Bottom of the lowest band, from local energies, in a tetragonal lattice with space group P4cc

A particle in the infinite continuum has H = −∇² + V, where

V = 3 C₁ − 2 C₂ + 3 C₃
C₁ = cos x + cos y
C₂ = sin 2z
C₃ = sin 2x sin y sin z − sin x sin 2y sin z

The coordinates are the phases bᵢ·r of the cell's reciprocal basis, so ∇² = ∂x² + ∂y² + 1.5∂z², with energies in units of ħ²b₁²/2m. Reciprocal vectors G = (h, j, l) have integer entries, and |G|² = h² + j² + 1.5l². Bound the least energy E₀, which is measured from V's mean.

Bounds are rounded outwards (lower ones down, upper ones up). Percentages come from the printed numbers.

Term by term V ≥ −(3×2 + 2×1 + 3×2) = −14, and subdividing the cell proves V ≥ v = −8.01. To improve on E₀ ≥ −8.01, write H = (∇ + ∇S)†·(∇ + ∇S) + ε, with S real and periodic. Here ε = V + ∇²S − |∇S|² is the local energy of exp(−S). The first term is nonnegative and annihilates exp(−S), so min ε ≤ E₀ ≤ max ε (Barta).

Build S from C₁, C₂ and C₃. Each symmetrized wave C below has −∇²C = tC, so its coefficient in ∇Cᵢ·∇Cⱼ is that in CᵢCⱼ times (tᵢ + tⱼ − t)/2.

wave | t | size at most
C₁ | 1 | 2
C₂ | 6 | 1
C₃ | 6.5 | 2
C₄ = cos x cos y | 2 | 1
C₅ = cos 2x + cos 2y | 4 | 2
C₆ = cos 2z | 6 | 1
C₇ = sin 2x sin y cos z − sin x sin 2y cos z | 6.5 | 2
C₈ = cos x sin 2z + cos y sin 2z | 7 | 2
C₉ = cos x cos y cos 2z | 8 | 1
C₁₀ = cos 3x cos y + cos x cos 3y | 10 | 2
C₁₁ = cos 2x cos 2z + cos 2y cos 2z | 10 | 2
C₁₂ = sin 3x sin y sin z − sin x sin 3y sin z | 11.5 | 2
C₁₃ = cos 4x + cos 4y | 16 | 2
C₁₄ = cos 3x cos y cos 2z + cos x cos 3y cos 2z | 16 | 2
C₁₅ = cos 3x cos 3y | 18 | 1
C₁₆ = sin 2x sin y cos 3z − sin x sin 2y cos 3z | 18.5 | 2
C₁₇ = cos 4x cos 2y + cos 2x cos 4y | 20 | 2
C₁₈ = cos 4x cos 2z + cos 4y cos 2z | 22 | 2
C₁₉ = cos 3x cos 3y cos 2z | 24 | 1
C₂₀ = cos 4z | 24 | 1
C₂₁ = cos 4x cos 2y cos 2z + cos 2x cos 4y cos 2z | 26 | 2

C₁² = 1 + 2 C₄ + (1/2) C₅, so |∇C₁|² = 1 − (1/2) C₅
C₁C₂ = C₈, so ∇C₁·∇C₂ = 0
C₁C₃ = (1/2) C₁₂, so ∇C₁·∇C₃ = −C₁₂
C₂² = 1/2 − (1/2) C₂₀, so |∇C₂|² = 3 + 3 C₂₀
C₂C₃ = (1/2) C₇ − (1/2) C₁₆, so ∇C₂·∇C₃ = (3/2) C₇ + (3/2) C₁₆
C₃² = 1/4 − (1/4) C₄ − (1/8) C₅ − (1/4) C₆ + (1/4) C₉ + (1/4) C₁₀ + (1/8) C₁₁ − (1/8) C₁₃ − (1/4) C₁₄ − (1/4) C₁₅ + (1/8) C₁₇ + (1/8) C₁₈ + (1/4) C₁₉ − (1/8) C₂₁, so |∇C₃|² = 13/8 − (11/8) C₄ − (9/16) C₅ − (7/8) C₆ + (5/8) C₉ + (3/8) C₁₀ + (3/16) C₁₁ + (3/16) C₁₃ + (3/8) C₁₄ + (5/8) C₁₅ − (7/16) C₁₇ − (9/16) C₁₈ − (11/8) C₁₉ + (13/16) C₂₁

For S = s₁C₁ + s₂C₂ + s₃C₃, ε has mean −s₁² − 3 s₂² − 1.625 s₃², and its terms include C₁ times 3 − s₁, C₂ times −2 − 6 s₂ and C₃ times 3 − 6.5 s₃.

The coefficients 3, −1/3 and 6/13 would make ∇²S cancel V. Tuned for a term-by-term estimate, S = 0.046 C₁ − 0.046 C₂ + 0.45 C₃ gives
ε = −0.3375265 + 2.954 C₁ − 1.724 C₂ + 0.075 C₃ + 0.2784375 C₄ + 0.11496425 C₅ + 0.1771875 C₆ + 0.0621 C₇ − 0.1265625 C₉ − 0.0759375 C₁₀ − 0.03796875 C₁₁ + 0.0414 C₁₂ − 0.03796875 C₁₃ − 0.0759375 C₁₄ − 0.1265625 C₁₅ + 0.0621 C₁₆ + 0.08859375 C₁₇ + 0.11390625 C₁₈ + 0.2784375 C₁₉ − 0.006348 C₂₀ − 0.16453125 C₂₁.
The waves add up to at most 10.527 in size, so E₀ ≥ −10.87, which is no better than v.

Tuned for the true minimum, S = C₁ − 0.27 C₂ + 0.23 C₃ gives
ε = −1.3046625 + 2 C₁ − 0.38 C₂ + 1.505 C₃ + 0.0727375 C₄ + 0.52975625 C₅ + 0.0462875 C₆ + 0.1863 C₇ − 0.0330625 C₉ − 0.0198375 C₁₀ − 0.00991875 C₁₁ + 0.46 C₁₂ − 0.00991875 C₁₃ − 0.0198375 C₁₄ − 0.0330625 C₁₅ + 0.1863 C₁₆ + 0.02314375 C₁₇ + 0.02975625 C₁₈ + 0.0727375 C₁₉ − 0.2187 C₂₀ − 0.04298125 C₂₁.
At (π, π, 0), ε ≈ −4.44, and subdivision proves −4.53 ≤ ε ≤ 4.4 everywhere.

Since min ε is concave in S, it can be maximized numerically, and then proved by subdivision. The listed waves join S in order of their terms' sizes in the last ε above. The shortfall is measured from the upper end of −4.0365 ≤ E₀ ≤ −4.0364, which Ritz's method and a Schur complement give in 486 fully symmetric functions (the ground state is positive, so it has that symmetry).

waves in S | rounded coefficients of C₁, C₂, C₃ | E₀ ≥ | relative shortfall | time
C₁, C₂ and C₃ | 1.1, −0.27, 0.24 | −4.465 | 11% | 0.6 s
+ C₅, C₁₂ | 1.2, −0.27, 0.29 | −4.365 | 8.1% | 2.2 s
+ C₇, C₁₆, C₂₀ | 1.2, −0.32, 0.29 | −4.205 | 4.2% | 0.6 s
+ C₄, C₆, C₁₈, C₁₉, C₂₁ | 1.3, −0.32, 0.30 | −4.146 | 2.7% | 0.8 s
+ C₈, C₉, C₁₀, C₁₁, C₁₃, C₁₄, C₁₅, C₁₇ | 1.4, −0.31, 0.32 | −4.115 | 1.9% | 1.0 s
+ 21 more from the previous row's ε | 1.5, −0.32, 0.34 | −4.063 | 0.66% | 2.3 s

Add one wave to C₁, C₂ and C₃ and optimize again, for six of the 18 others. C₅ with a rounded coefficient of 0.033 gives E₀ ≥ −4.427 (removing 8.9% of the shortfall), C₁₂ with 0.0042 gives −4.454 (2.6%) and C₂₀ with −0.010 gives −4.307 (37%). C₇, C₁₆ and C₂₁ each remove little or nothing.

Second-order perturbation theory gives −3²×1/1 − 2²×(1/2)/6 − 3²×(1/4)/6.5 ≈ −9.679, which is provably too low, by about 140% of |E₀|.